Size consistency of a 2-RDM bound: 5 electrons in 4 orbitals of MgC⁺ at 3.55 Å, far from the π electrons of the molecule CS[Si](=O)O

A. MgC⁺, with its nuclei 3.55 Å apart along z. We keep 5 electrons in 4 localized ROHF/cc-pVDZ orbitals of the doublet, and freeze the other 12. Filled in the mean field: 1 = s(C), 2 = σ(Mg–C). Half filled: 3 = px(C). Empty: 4 = py(C).

B. The molecule CH₄O₂SSi (SMILES CS[Si](=O)O, with its heavy atoms numbered from the left). Bond lengths in Å: Si–O4 1.51. We keep 6 electrons in 4 atom-centred combinations of RHF/6-31G orbitals, and freeze the other 50. They are 5 = p(S), 6 = p(Si), 7 = p(O4), 8 = p(O5).

H = Σ h_pq E_pq + ½ Σ (pq|rs)(E_pq E_rs − δ_qr E_ps), where E_pq = a_p†a_q + b_p†b_q, and a and b annihilate up and down electrons. Our bounds are for this finite model, defined by these rounded integrals, with h_pq = h_qp, (pq|rs) = (qp|rs) = (rs|pq) and all others zero. All energies are in millihartree.
h11 = −2588, h22 = −1503, h33 = −2259, h44 = −2247, h55 = −1537, h66 = −1566, h77 = −1811, h88 = −2039, h12 = −71, h56 = −65, h57 = 4, h58 = 1, h67 = −95, h68 = −85, h78 = 1
(11|11) = 593, (11|22) = 272, (11|33) = 584, (11|44) = 579, (22|22) = 271, (22|33) = 266, (22|44) = 265, (33|33) = 622, (33|44) = 553, (44|44) = 611, (55|55) = 477, (55|66) = 218, (55|77) = 158, (55|88) = 171, (66|66) = 401, (66|77) = 288, (66|88) = 276, (77|77) = 784, (77|88) = 183, (88|88) = 777
(12|12) = 31, (13|13) = 121, (14|14) = 119, (23|23) = 9, (24|24) = 9, (34|34) = 31, (56|56) = 2, (67|67) = 5, (68|68) = 4, (78|78) = 1
(11|12) = 1, (22|12) = 14, (33|12) = 7, (44|12) = 7, (55|57) = 4, (55|58) = 2, (55|67) = −3, (55|68) = −1, (66|57) = −1, (66|67) = 2, (66|68) = 1, (66|78) = −1, (77|56) = −6, (77|57) = 8, (77|58) = 1, (77|67) = −13, (77|68) = −6, (77|78) = 9, (88|56) = −2, (88|58) = 3, (88|67) = −6, (88|68) = −9, (88|78) = 10
(13|23) = 4, (14|24) = 3, (56|67) = −1, (57|67) = −1, (67|68) = −1, (67|78) = −1, (68|78) = −1

A and B are so far apart that they don't interact, but we treat them as one system, with one electron removed, so N = 10. Does the error of a lower bound add over the two, and how cheaply can we bound the energy E of the lowest singlet to within 0.2, using no density matrix that covers a whole molecule? The variational 2-RDM (two-electron reduced density matrix) lower bound, or bootstrap, is a semidefinite program. Its unknowns are the one- and two-body moments (expectation values), and it minimizes ⟨H⟩ under conditions that the true state meets. The moments that it finds, the minimizer, need not be those of any state. They can be taken real, and averaged over spin rotations, the changes of orbitals' signs that leave H unchanged and a common phase of A's orbitals. We start with the sum rules ⟨N⟩ = 10, ⟨E_pq N⟩ = 10⟨E_pq⟩ and ⟨S²⟩ = 0, and with ⟨O†O⟩ ≥ 0 for every O that removes two electrons (the P condition), adds two (Q) or moves one (G). At each step we try further conditions, going on to larger ones, up to a limit, if none gains much. We shortlist them by their results, and from that list keep the cheapest that meets the target, or else the cheapest that gains at least half as much as the best.

For orbital 1, say, α1 = a1†a1, β1 = b1†b1, α1′ = 1 − α1, n1 = E11, m1 = 2 − n1, q1 = n1 − 1, S1 is its spin, and z1 and s1 project on zero and single occupation. A configuration lists the number of electrons in each orbital. The upper bound comes from a trial state, here the lowest singlet eigenvector, at −13550.828. Its main configurations, with their weights rounded down, are 22101112 40.3%, 22101022 29.4%, 22102012 11.6%, 22101121 5.9%, 22101211 4.1%, 22102111 2.7%. Numbers are computed in floating point unless they are called proved. Proved bounds are rounded outwards. Unproved energies and gains can be off by 1 in their last digit, as we round them so that they add up. Working uses the printed numbers, an expectation value given without working uses the unrounded moments, and a 0 may be a small number rounded.

The best way to share the electrons is A with 5 electrons and spin ½, at −6999.673, and B with 5 electrons and spin ½, at −6551.155. On each alone, P, Q and G leave gaps of 2.285 and 1.281, which add up to 3.566. H has no terms that link A and B, so equally good minimizers can differ in the moments that do, and a difference or violation there may cost no energy.

Step 1. P, Q and G give −13564.017, which leaves a gap of 13.189. We show a few of the moments, rounded, in units of 10⁻³. We mostly pick ones that differ a lot from the trial state's, or that a test below depends on.
moment | meaning | trial state | minimizer
m1 | holes in s(C) of A | 48 | 47
m2 | holes in σ(Mg–C) of A | 0 | 657
q5 | excess electrons in p(S) of B | 138 | 398
q3n4 | excess electrons in px(C) of A times electrons in py(C) of A | 0 | −212
S1·S5 | spin correlation of s(C) of A and p(S) of B | 0 | −10
S2·S3 | spin correlation of σ(Mg–C) of A and px(C) of A | 0 | −325
E21 | an electron from s(C) of A to σ(Mg–C) of A | 3 | 66
Against the trial state, the minimizer changes the terms of H that move no electrons by −11.34. Among the others, it saves most on moving an electron from s(C) of A to σ(Mg–C) of A (−6.90), then a pair from s(C) of A to px(C) of A (−5.68), then an electron from p(S) of B to p(O4) of B (−5.47).

From the trial state to the minimizer, A's mean number of electrons goes 5.0000 → 4.6763, its variance 0.0000 → 0.0677 and its squared spin 0.7500 → 0.5097. A's energy changes by +127.0057, and B's by −140.1943.

At each step we separately build a bound on each molecule's own energy, and may reserve a numbered test for one of them, even if other kinds of test promise more. To find the other numbered tests, we scan thousands of simple inequalities at the minimizer, and pick a few that it breaks, favouring short ones with a large estimated gain.

(1) The spin of p(S) of B can couple to s(C) of A only while that holds one electron, and S1·S5 is −¾ in a singlet and ¼ in a triplet. So S1·S5 ≥ −¾ s1.
⟨¾ s1 + S1·S5⟩ = ¾(7) + (−10) = −4.75, which is impossible. The trial state gives 0.1.

(2) X = α3 + β3 + α4 + β4 − β1′ − 1 takes integer values, so X(X − 1) ≥ 0.
⟨½X(X − 1)⟩ = ⟨1 + 2 β1′ − α3 − β3 − α4 − β4 − β1′α3 − β1′β3 − β1′α4 − β1′β4 + α3β3 + α3α4 + β3α4 + α3β4 + β3β4 + α4β4⟩ = 1000 + 2(24) − 436 − 436 − 254 − 254 − 16 − 14 − 17 − 14 + 1 + 94 + 54 + 54 + 94 + 9 = −87, which is impossible. The trial state gives 0.2.

(3) Let F be the part of H on molecule B.
Diagonalizing it for each number of electrons and spin that can occur there, and rounding down to eighths, shows that F is at least: (0, 0) 0, (1, ½) −2055.125, (2, 0) −3712.125, (2, 1) −3708.75, (3, ½) −4950.125, (3, 3/2) −4933, (4, 0) −5919.875, (4, 1) −5921.125, (4, 2) −5671, (5, ½) −6551.25, (5, 3/2) −6342.375, (6, 0) −6941.375, (6, 1) −6699.125, (7, ½) −6804.375, (8, 0) −6315.
With X = n5 + n6 + n7 + n8 − 5, it follows that F ≥ L = −6551.375 − 390 X. This is a subsystem constraint.
As plain numbers, the minimizer has ⟨F⟩ = −6691.35 and ⟨X⟩ = 0.3237, so ⟨F − L⟩ = −6691.35 + 6551.375 + 390(0.3237) ≈ −13.73, which is impossible. The trial state gives 0.22.

Erdahl's T1 condition is ⟨O†O + OO†⟩ ≥ 0 for any sum O of products of three annihilators. The three-body terms cancel. T2 is like T1, but for products of a creator followed by two annihilators. Braces limit O to some orbitals. Three sets in braces give the orbitals for each of O's three factors. We can ask that a few orbitals have a positive reduced density matrix, with only the electron numbers and spins that the other orbitals can complete. Its higher moments are new unknowns, shared with any other condition on those orbitals. A triangle inequality says that the probabilities of an occupation pattern on three spin orbitals and of its opposite have a nonnegative sum.
A condition's cost is its number of Lagrange multipliers: one for an equation or inequality, and r(r + 1)/2 for each spin block with r rows, which makes 6304 for P, Q and G. Its least eigenvalue is that of its matrix at the current minimizer, in the moments' units, with a row for each distinct product of operators. Its gain is the rise in the bound when we add it and solve again. A density matrix has a row for each allowed state. Higher moments are chosen to make the least eigenvalue as large as possible, even where kept conditions share them.
We usually include T1 or T2 on one whole molecule, drawn at random. To search for good orbitals for another condition, we estimate the gains of many choices, solve with up to three of the most promising, and list the best. Other candidates may just take the orbitals of a numbered test. In all we solve with 13 conditions, and list 12.
condition | cost | least eigenvalue | gain
(3) alone | 1 | – | 8.392
(1) alone | 1 | – | 0.080
(2) alone | 1 | – | 2.814
T1 on {7}{5,6,8}{5,6,8} | 51 | −30 | 5.778
(1) for every choice of orbitals | 56 | – | 0.080
density matrix of {1,2,3} | 105 | −2.4 | 0.859
T2 on {2}†{5,6,7}{5,6,7,8} | 141 | −36 | 2.172
(2) for every choice of orbitals | 168 | – | 2.819
density matrices of {1,2,3} and {1,2,5} | 210 | −2.4 | 1.243
T1 on {1,2,3,4} | 220 | −15 | 2.165
T1 on {5,6,7,8} | 220 | −34 | 9.049
all triangle inequalities | 1120 | −14 | 1.624
We keep (3) alone, and the gap falls to 4.797.

Step 2. The unit is now 10⁻⁴.
moment | meaning | trial state | minimizer
n4 | electrons in py(C) of A | 484 | 3718
z1 | s(C) of A empty | 239 | 319
S1·S5 | spin correlation of s(C) of A and p(S) of B | 0 | −178
S4·S5 | spin correlation of py(C) of A and p(S) of B | 0 | −1295
E31² | a pair from s(C) of A to px(C) of A | 0 | −850

A's mean number of electrons goes 5.0000 → 4.8933, its variance 0.0000 → 0.0375 and its squared spin 0.7500 → 0.7655. A's energy changes by +37.050, and B's by −41.847.

(4) The spin of s(C) of A can't pair fully with p(S) of B, p(Si) of B and p(O4) of B at once. They have spin j ≤ 3/2, and its product with a spin ½ is at least −(j + 1)/2. So S1·(S5 + S6 + S7) ≥ −(5/4) s1.
⟨(5/4) s1 + S1·S5 + S1·S6 + S1·S7⟩ = (5/4)(49) + (−178) + 7 + (−69) ≈ −179, which is impossible. The trial state gives 1.5.

(5) W = S1·S5 − S1·S3 vanishes unless s(C) of A has an unpaired electron. If only orbital 5 has one too, W ≥ −¾, and if only 3 has, W ≥ −¼. If both have, W is 0 in the quartet and ±½√3 in the doublets. So, rounding down, W ≥ −⅞ s1.
⟨⅞ s1 + S1·S5 − S1·S3⟩ = ⅞(49) + (−178) − 138 ≈ −273, which is impossible. The trial state gives 0.8.

Doublet or quartet limits O to that spin.
We solve with 12 conditions, and list 10.
condition | cost | least eigenvalue | gain
(4) alone | 1 | – | 0.911
(5) alone | 1 | – | 0.752
density matrix of {1,3,4} | 105 | −16 | 3.837
quartet T2 on {1,2}†{2,5,7}{1,5,6,7} | 171 | −122 | 1.050
T1 on {5,6,7,8} | 220 | −164 | 1.112
T1 on {1,2,3,4} | 220 | −154 | 0.805
density matrices of {1,2,3}, {1,3,4} and {1,5,7} | 315 | −18 | 4.252
(5) for every choice of orbitals | 336 | – | 1.221
T2 on {1,2}†{1,3}{1,4,5,7} | 570 | −185 | 2.393
T2 on {5,6,7,8} | 2380 | −124 | 0.260
We keep the density matrix of {1,3,4}, and the gap falls to 0.960.

Step 3.
moment | meaning | trial state | minimizer
m2 | holes in σ(Mg–C) of A | 4 | 945
q5 | excess electrons in p(S) of B | 1384 | 1730
S2·S3 | spin correlation of σ(Mg–C) of A and px(C) of A | 0 | −590
E21 | an electron from s(C) of A to σ(Mg–C) of A | 28 | 196
E31E23 | electrons from s(C) of A to px(C) of A and from px(C) of A to σ(Mg–C) of A | −20 | −585

A's mean number of electrons goes 5.0000 → 4.9342, its variance 0.0000 → 0.0177 and its squared spin 0.7500 → 0.7784. A's energy changes by +24.9327, and B's by −25.8924.

(6) X = q5 + q6 + q7 − m8, the electrons in molecule B less 5, takes integer values, so X² ≥ X.
⟨X⟩ = ⟨q5 + q6 + q7 − m8⟩ = 1730 + (−3312) + 3594 − 1354 = 658
⟨X²⟩ = ⟨3 + m8 − s5 − s6 − s7 + 2 z8 + 2 q5q6 + 2 q5q7 − 2 q5m8 + 2 q6q7 − 2 q6m8 − 2 q7m8⟩ = 30000 + 1354 − 8019 − 5330 − 6114 + 2(4) + 2(−1382) + 2(120) − 2(365) + 2(−3115) − 2(464) − 2(634) = 219
⟨½X(X − 1)⟩ = ½(219) − ½(658) = −219.5, which is impossible. The trial state gives 0.

(7) This tests the amplitude for moving an electron from s(C) of A to σ(Mg–C) of A with the T2 operators u = b1†a1b3, v = b1†a2b3 and w = a2†a1a3, writing (u,v) for ⟨u†v + vu†⟩.
(u,u) = ⟨α1β1′β3 + α1′β1β3′⟩ = ⟨α1′ − α1′β1′ − α1′β3 + β1′β3⟩ = 254 − 238 − 131 + 126 = 11
(v,v) = ⟨β1′α2β3 + β1α2′β3′⟩ = ⟨α2′ − β1′α2′ + β1′β3 − α2′β3⟩ = 473 − 14 + 126 − 39 = 546
(w,w) = ⟨α1α2′α3 + α1′α2α3′⟩ = ⟨α1′ − α1′α2′ − α1′α3 + α2′α3⟩ = 254 − 27 − 126 + 433 = 534
(u,v) = ⟨−a2†a1 + a2†a1β1′ + a2†a1β3⟩ = −98 + 16 + (−46) = −128
(u,w) = ⟨a2†b3†b1a3⟩ = −169
(v,w) = 0
For O = 4u + v + w, (O,O) = 16(11) + 546 + 534 + 8(−128) + 8(−169) + 2(0) = −1120, which is impossible. The trial state gives 276.

We solve with 13 conditions, and list 9.
condition | cost | least eigenvalue | gain
(6) alone | 1 | – | 0.612
T2 on {1}†{3}{1,2} | 13 | −63 | 0.292
T2 on {1,2} | 39 | −16 | 0.020
T1 on {6,7}{5,6,8}{5,7,8} | 181 | −151 | 0.350
density matrices of {1,2,3} and {1,2,5} | 210 | −11 | 0.414
T1 on {5,6,7,8} | 220 | −153 | 0.365
(7) for every choice of orbitals | 336 | – | 0.203
quartet T2 on {1,2,5}†{1,3,4,5}{2,3,4,5} | 465 | −67 | 0.063
all triangle inequalities | 1120 | −57 | 0.016
We keep (6) alone, and the gap falls to 0.348.

Step 4. The unit is now 10⁻⁵.
moment | meaning | trial state | minimizer
s3 | px(C) of A singly occupied | 100000 | 98990
S2·S3 | spin correlation of σ(Mg–C) of A and px(C) of A | −4 | −135
S4·S5 | spin correlation of py(C) of A and p(S) of B | 0 | −941
E68 | an electron from p(O5) of B to p(Si) of B | 42128 | 42798
E21n4 | an electron from s(C) of A to σ(Mg–C) of A, times electrons in py(C) of A | 564 | 929
Against the trial state, the minimizer changes the terms of H that move no electrons by +0.65. Among the others, it saves most on moving an electron from p(O5) of B to p(Si) of B (−1.43).

A's mean number of electrons goes 5.0000 → 4.9995, its variance 0.0000 → 0.0005 and its squared spin 0.7500 → 0.7493. A's energy changes by +0.084, and B's by −0.432.

(8) This tests the amplitude for moving an electron from s(C) of A to σ(Mg–C) of A with the T2 operators u = b1†a1b4 and v = b1†a2b4.
(u,u) = ⟨α1β1′β4 + α1′β1β4′⟩ = ⟨α1′ − α1′β1′ − α1′β4 + β1′β4⟩ = 2409 − 2393 − 2393 + 2388 = 11
(v,v) = ⟨β1′α2β4 + β1α2′β4′⟩ = ⟨α2′ − β1′α2′ + β1′β4 − α2′β4⟩ = 117 − 34 + 2388 − 108 = 2363
(u,v) = ⟨−a2†a1 + a2†a1β1′ + a2†a1β4⟩ = −226 + 191 + 230 = 195
For O = 15u − v, (O,O) = 225(11) + 2363 − 30(195) = −1012, which is impossible. The trial state gives 199.

(9) W = 2 S2·S3 + S1·S2 vanishes unless σ(Mg–C) of A has an unpaired electron. If only orbital 3 has one too, W ≥ −3/2, and if only 1 has, W ≥ −¾. If both have, W is ¾ in the quartet and −¾ ± ½√3 in the doublets. So, rounding down, W ≥ −(13/8) s2.
⟨(13/8) s2 + 2 S2·S3 + S1·S2⟩ = (13/8)(82) + 2(−135) + (−19) ≈ −156, which is impossible. The trial state gives 6.7.

T2′ extends T2 by letting each of its two squares add its own single annihilators, on any of the same orbitals, to O.
We solve with 32 conditions, and list 12. From a long list like this one we also drop some at random, but never the best of all.
condition | cost | least eigenvalue | gain
T2 on {1,2}†{3}{1,2} | 46 | −133 | 0.019
density matrices of {1,2,3} and {2,3,7} | 210 | −12 | 0.041
density matrices of {1,2,3} and {1,2,5} | 210 | −12 | 0.041
T1 on {1,2,3,4} | 220 | −44 | 0.029
(9) for every choice of orbitals | 336 | – | 0.004
(8) for every choice of orbitals | 336 | – | 0.006
T2 on {1,2,4} | 423 | −26 | 0.020
T2 on {1,2,3,4} | 2380 | −134 | 0.067
T2′ on {1,2,3,4,5} | 10455 | −135 | 0.088
all of T1 | 15792 | −619 | 0.029
T2′ on {1,2,5,6,7,8}†{3,5,7}{1,2,5,6,7,8} | 25416 | −969 | 0.084
T2′ on {1,2,3,4,5,7} | 30201 | −332 | 0.088
We keep T2 on {1,2,3,4}, and the gap falls to 0.281.

Step 5. The unit is now 10⁻⁴.
moment | meaning | trial state | minimizer
m1q6 | holes in s(C) of A times excess electrons in p(Si) of B | −172 | 21
n4q6 | electrons in py(C) of A times excess electrons in p(Si) of B | −173 | 5
S4·S5 | spin correlation of py(C) of A and p(S) of B | 0 | −43
E68 | an electron from p(O5) of B to p(Si) of B | 4213 | 4249
E75 | an electron from p(S) of B to p(O4) of B | 2172 | 2049

A's mean number of electrons goes 5.0000 → 4.9998, its variance 0.0000 → 0.0002 and its squared spin 0.7500 → 0.7531. A's energy changes by +0.027, and B's by −0.308.

The Brillouin conditions are ⟨[H, E_pq]⟩ = 0, which holds in any eigenstate.
condition | cost | least eigenvalue | gain
Brillouin conditions | 28 | – | 0.000
T1 on {1,2,3,4} | 220 | −1.3 | 0.009
quartet T2 on {5,6,7,8}†{1,3,4,5,6,7,8}{2,3,4,5,6,7,8} | 6328 | −69 | 0.000
T2 on {1,5,6,7,8} | 9150 | −106 | 0.016
T2 on {1,3,4,5,6,7,8}†{1,5,6,7,8}{1,3,4,5,6,7,8} | 59640 | −111 | 0.124
We keep T2 on {1,3,4,5,6,7,8}†{1,5,6,7,8}{1,3,4,5,6,7,8}, and the gap falls to 0.157.

In place of our additions, the density matrices of {1,2,3,4} and {5,6,7,8} would treat each molecule exactly, cost 1804 and leave 0.000. Since H conserves A's number of electrons, we could also fix it with further sum rules, and take the least of the bounds for all possible numbers. For those nearest the trial state's, P, Q and G alone then give −13477.605 for 4, −13554.414 for 5 and −13067.992 for 6.

Our five additions cost 62127, and meet the target. Leaving out each addition in turn would lose 0.000, 0.288, 0.198, 0.063 and 0.124. So (3), the costliest that the target can spare, could now be dropped, which would save 1 and leave a gap of 0.157. For comparison, P, Q and G would leave 4.066 with all of T1 at a cost of 15792, or 6.578 with all of T2′ at a cost of 164856.

For the conditions that we kept, the Lagrange multipliers write H as a constant plus terms with nonnegative expectation values (a sum-of-squares certificate, too long to print). Rounding them and the trial state, checking in exact arithmetic and rounding the result outwards proves −13550.985 ≤ E ≤ −13550.827.
Evaluating the certificate in the trial state shows where the remaining gap is, rounded so as to add up: 0.034 in P, 0.037 in Q, 0.016 in G, 0.022 in the density matrix of {1,3,4}, 0.024 in T2 on {1,2,3,4} and 0.024 in T2 on {1,3,4,5,6,7,8}†{1,5,6,7,8}{1,3,4,5,6,7,8}. The other conditions have under 0.001 each.